Weighted cluster bounds for the Kondo–Heisenberg model on the square lattice at n = 1

Spin-½ electrons move on an infinite two-dimensional lattice. Each site i also has a localized spin ½, labelled i′. The bond vectors, in the lattice basis, are (1,0), (0,1). Each site has four bonds.

  H = Σ_bonds [−t T_ij + J′ S_i′·S_j′] + Σ_sites J_K S_i·S_i′,

with T_ij = Σ_σ (c†_iσ c_jσ + h.c.) and S_i the spin at i. Here t = 1, J′ = 0.2 and J_K = 0.5. There is n = 1 electron per site, and e is the ground-state energy per site. How well do clusters of 2 to 6 sites bound e from below?

Bounds are rounded outwards (lower ones down, upper ones up), and levels are rounded down unless marked “about”. Gaps and percentages come from the printed numbers.

Single bonds. Sharing each site's terms equally among its bonds writes H as a sum of two-site operators h.
  2 per cell: h = −T_12 + 0.2 S_1′·S_2′ + 0.125(S_1·S_1′ + S_2·S_2′). With N = 0 to 4 electrons the lowest levels are −0.15, −1.1514, −2.1529, −1.1514 and −0.15.
The minima add, so e ≥ 2 × (−2.1529) = −4.3058.

Upper bounds come from trial states. Uncorrelated sites, filled at random so as to minimize just the on-site terms, have energy −0.375. A Fermi sea among frozen local spins (hardly any net spin) gives e ≤ −1.7355. Separate strips holding 4/5 of the bonds, in matrix-product states of bond dimension 50, give e ≤ −1.4785. A gap is the distance from a lower bound to −1.7355, relative to the energy −0.375 + 1.7355 = 1.3605 gained over the uncorrelated sites.

Anderson's clusters. Averaging a ground state over the lattice's symmetries keeps its energy and gives equivalent terms equal means. So if a cluster operator h has the same total coefficient, for each type of term, as one cell of H, then e = ⟨h⟩, which is at least the lowest level λ of h over all sectors of particle number and Sᶻ. Particle–hole symmetry makes a chemical potential unnecessary. A cluster's means refer to the lowest state of h, or to a mixture if there are several. The table gives the lower bound on e when each total is shared equally, and when the shares are optimized. Sites are named by position, so 10 is the site at (1,0).
row | sites | shape | bonds | largest sector | equal weights | optimized | gap | seconds
(a) | 00 01 10 | path | 2 | 56 | −3.1179 | −3.0367 | 96% | <0.1
(b) | 00 01 10 11 | 4-ring | 4 | 346 | −2.2784 | −2.2784 | 40% | 0.1
(c) | 00 01 02 11 | star | 3 | 346 | −2.6118 | −2.4864 | 55% | 0.2
(d) | 00 01 02 10 11 | 4-ring, one dangling site | 5 | 2252 | −2.4628 | −2.2349 | 37% | 2
(e) | 01 10 11 12 21 | star | 4 | 2252 | −2.3155 | −2.1621 | 31% | 1
(f) | 00 01 02 10 11 12 | two 4-rings | 7 | 15184 | −2.3780 | −2.2165 | 35% | 45
(g) | 01 02 10 11 12 21 | 4-ring, two dangling sites | 6 | 15184 | −2.3528 | −2.1621 | 31% | 150
With equal weights (d), (e), (f) and (g) each lose to some smaller cluster. Optimized, (d) with 5 sites beats every equal-weight row. At equal size, optimized (e) beats (d) and (g) beats (f) despite having fewer bonds.

Number the sites as listed, from 1. Row (a) has bonds 12 13. Its optimized weights round to
  h = −2(T_12 + T_13)/2 + 0.5 S_1·S_1′ + 0.4(S_1′·S_2′ + S_1′·S_3′)/2.
With 0, 1, 2, … electrons the lowest levels are about −0.20, −1.70, −3.037, −3.037, −3.037, −1.70, −0.20. The proved minimum gives e ≥ −3.0367.

Row (c) has bonds 12 23 24. Its optimized weights round to
  h = −2(T_12 + T_23 + T_24)/3 + 0.5 S_2·S_2′ + 0.4(S_1′·S_2′ + S_2′·S_3′ + S_2′·S_4′)/3.
The levels are about −0.17, −1.42, −2.486, −2.486, −2.486, −2.486, −2.486, −1.42, −0.17. The proved minimum gives e ≥ −2.4864.

Row (d) has bonds 12 14 23 25 45. Its optimized weights round to
  h = −1.04(T_12 + T_25)/2 − 0.9(T_14 + T_45)/2 − 0.06 T_23 + 0.41 S_2·S_2′ − 0.02 S_3·S_3′ + 0.11 S_4·S_4′ + 0.26(S_1′·S_2′ + S_2′·S_5′)/2 + 0.01(S_1′·S_4′ + S_4′·S_5′)/2 + 0.13 S_2′·S_3′.
The levels are about −0.17, −1.19, −2.12, −2.224, −2.235, −2.235, −2.235, −2.224, −2.12, −1.19, −0.17. The proved minimum gives e ≥ −2.2349.

Row (e) has bonds 13 23 34 35. In its certificate, h is the sum over rows of the coefficient times the average of the operators.
operators | equal share | mean at equal shares (uncertified) | optimized coefficient, rounded
S_i·S_i′, total 0.5:
  S_1·S_1′, S_2·S_2′, S_4·S_4′, S_5·S_5′ | 4/5 | −0.46 | 0
  S_3·S_3′ | 1/5 | −0.02 | 0.5
The terms that leave no choice add −2(T_13 + T_23 + T_34 + T_35)/4 + 0.4(S_1′·S_3′ + S_2′·S_3′ + S_3′·S_4′ + S_3′·S_5′)/4.
The levels are about −0.15, −1.26, −2.162, −2.162, −2.162, −2.162, −2.162, −2.162, −2.162, −1.26, −0.15. The proved minimum gives e ≥ −2.1621. Equal weights let ⟨S_3·S_3′⟩ exceed ⟨S_1·S_1′⟩ by 0.44, and the optimum brings both to about −0.05.

Reweighting (e) gains 0.1534, or 26% of its gap at equal weights.

The gap 0.4266 of (e) splits among the terms of H by the difference of their uncertified means:
term | coefficient per site | mean in the bound | in the best trial state | part of the gap
T_ij | −2 | 0.9939 | 0.8056 | 0.377
S_i·S_i′ | 0.5 | −0.0509 | −0.0487 | 0.001
S_i′·S_j′ | 0.4 | −0.3721 | −0.2500 | 0.049

Result: −2.1621 ≤ e ≤ −1.7355, a gap of 31%. The lower bound comes from row (e), as worked above.